Bottom of the lowest band, from local energies, in an oblique lattice with plane group p1

A particle in the infinite continuum has H = −∇² + V, where

V = −C₁ + 0.8 C₂ + 0.6 C₃
C₁ = sin x
C₂ = cos y
C₃ = cos(x − y)

The coordinates are the phases bᵢ·r of the cell's reciprocal basis, so ∇² = ∂x² + 0.5∂x∂y + 1.5∂y², with energies in units of ħ²b₁²/2m. Reciprocal vectors G = (h, j) have integer entries, and |G|² = h² + 0.5hj + 1.5j². Bound the least energy E₀, which is measured from V's mean.

Bounds are rounded outwards (lower ones down, upper ones up). Percentages come from the printed numbers.

Term by term V ≥ −(1×1 + 0.8×1 + 0.6×1) = −2.4, and subdividing the cell proves V ≥ v = −2.1. To improve on E₀ ≥ −2.1, write H = (∇ + ∇S)†·(∇ + ∇S) + ε, with S real and periodic. Here ε = V + ∇²S − |∇S|² is the local energy of exp(−S). The first term is nonnegative and annihilates exp(−S), so min ε ≤ E₀ ≤ max ε (Barta).

Build S from C₁, C₂ and C₃. Each symmetrized wave C below has −∇²C = tC, so its coefficient in ∇Cᵢ·∇Cⱼ is that in CᵢCⱼ times (tᵢ + tⱼ − t)/2.

wave | t | size at most
C₁ | 1 | 1
C₂ | 1.5 | 1
C₃ | 2 | 1
C₄ = cos x | 1 | 1
C₅ = sin y | 1.5 | 1
C₆ = sin(x − y) | 2 | 1
C₇ = sin(x + y) | 3 | 1
C₈ = cos 2x | 4 | 1
C₉ = sin(2x − y) | 4.5 | 1
C₁₀ = cos(x − 2y) | 6 | 1
C₁₁ = cos 2y | 6 | 1
C₁₂ = cos(2x − 2y) | 8 | 1

C₁² = 1/2 − (1/2) C₈, so |∇C₁|² = 1/2 + (1/2) C₈
C₁C₂ = (1/2) C₆ + (1/2) C₇, so ∇C₁·∇C₂ = (1/8) C₆ − (1/8) C₇
C₁C₃ = (1/2) C₅ + (1/2) C₉, so ∇C₁·∇C₃ = (3/8) C₅ − (3/8) C₉
C₂² = 1/2 + (1/2) C₁₁, so |∇C₂|² = 3/4 − (3/4) C₁₁
C₂C₃ = (1/2) C₄ + (1/2) C₁₀, so ∇C₂·∇C₃ = (5/8) C₄ − (5/8) C₁₀
C₃² = 1/2 + (1/2) C₁₂, so |∇C₃|² = 1 − C₁₂

For S = s₁C₁ + s₂C₂ + s₃C₃, ε has mean −0.5 s₁² − 0.75 s₂² − s₃², and its terms include C₁ times −1 − s₁, C₂ times 0.8 − 1.5 s₂ and C₃ times 0.6 − 2 s₃.

The coefficients −1, 8/15 and 0.3 would make ∇²S cancel V. Tuned for a term-by-term estimate, S = −0.25 C₁ + 0.25 C₂ + 0.25 C₃ gives
ε = −0.140625 − 0.75 C₁ + 0.425 C₂ + 0.1 C₃ − 0.078125 C₄ + 0.046875 C₅ + 0.015625 C₆ − 0.015625 C₇ − 0.03125 C₈ − 0.046875 C₉ + 0.078125 C₁₀ + 0.046875 C₁₁ + 0.0625 C₁₂.
The waves add up to at most 1.6969 in size, so E₀ ≥ −1.838.

Tuned for the true minimum, S = −0.49 C₁ + 0.3 C₂ + 0.22 C₃ gives
ε = −0.23595 − 0.51 C₁ + 0.35 C₂ + 0.16 C₃ − 0.0825 C₄ + 0.08085 C₅ + 0.03675 C₆ − 0.03675 C₇ − 0.12005 C₈ − 0.08085 C₉ + 0.0825 C₁₀ + 0.0675 C₁₁ + 0.0484 C₁₂.
At (π/2, π), ε ≈ −0.957, and subdivision proves −0.967 ≤ ε ≤ 0.92 everywhere.

Since min ε is concave in S, it can be maximized numerically, and then proved by subdivision. The listed waves join S in order of their terms' sizes in the last ε above. The shortfall is measured from the upper end of −0.6676 ≤ E₀ ≤ −0.6675, which Ritz's method and a Schur complement give in 441 fully symmetric functions (the ground state is positive, so it has that symmetry).

waves in S | rounded coefficients of C₁, C₂, C₃ | E₀ ≥ | relative shortfall | time
C₁, C₂ and C₃ | −0.49, 0.30, 0.22 | −0.966 | 45% | 28 ms
+ C₄, C₈ | −0.64, 0.36, 0.22 | −0.892 | 34% | 36 ms
+ C₅, C₉, C₁₀ | −0.69, 0.39, 0.23 | −0.840 | 26% | 66 ms
+ C₆, C₇, C₁₁, C₁₂ | −0.67, 0.41, 0.26 | −0.746 | 12% | 0.1 s
+ 12 more from the previous row's ε | −0.71, 0.43, 0.28 | −0.713 | 6.8% | 0.2 s
+ 24 more from the previous row's ε | −0.74, 0.44, 0.30 | −0.693 | 3.8% | 0.6 s

Second-order perturbation theory gives −1²×(1/2)/1 − 0.8²×(1/2)/1.5 − 0.6²×(1/2)/2 ≈ −0.8033, which is provably too low, by about 20% of |E₀|.

Scale V by λ, and compare the first row's bound and relative shortfall with those of the Schur complement on the 7 functions of least t, which lowers λV among the rest to a floor proved afresh for each λ. Barta's bounds use the unrounded coefficients.

λ | E₀ at most | floor of λV | rounded coefficients in S | Barta | Schur
0.25 | −0.049465 | −0.524 | −0.19, 0.11, 0.074 | −0.1107 (124%) | −0.049549 (0.17%)
1 | −0.6675 | −2.1 | −0.49, 0.30, 0.22 | −0.966 (45%) | −0.719 (7.7%)
4 | −5.18 | −8.38 | −1.0, 0.70, 0.53 | −5.75 (11%) | −7.20 (39%)
16 | −26.90 | −33.5 | −2.1, 1.5, 1.1 | −27.84 (3.5%) | −37.3 (39%)

Barta's bound is the higher only at λ = 4 and 16.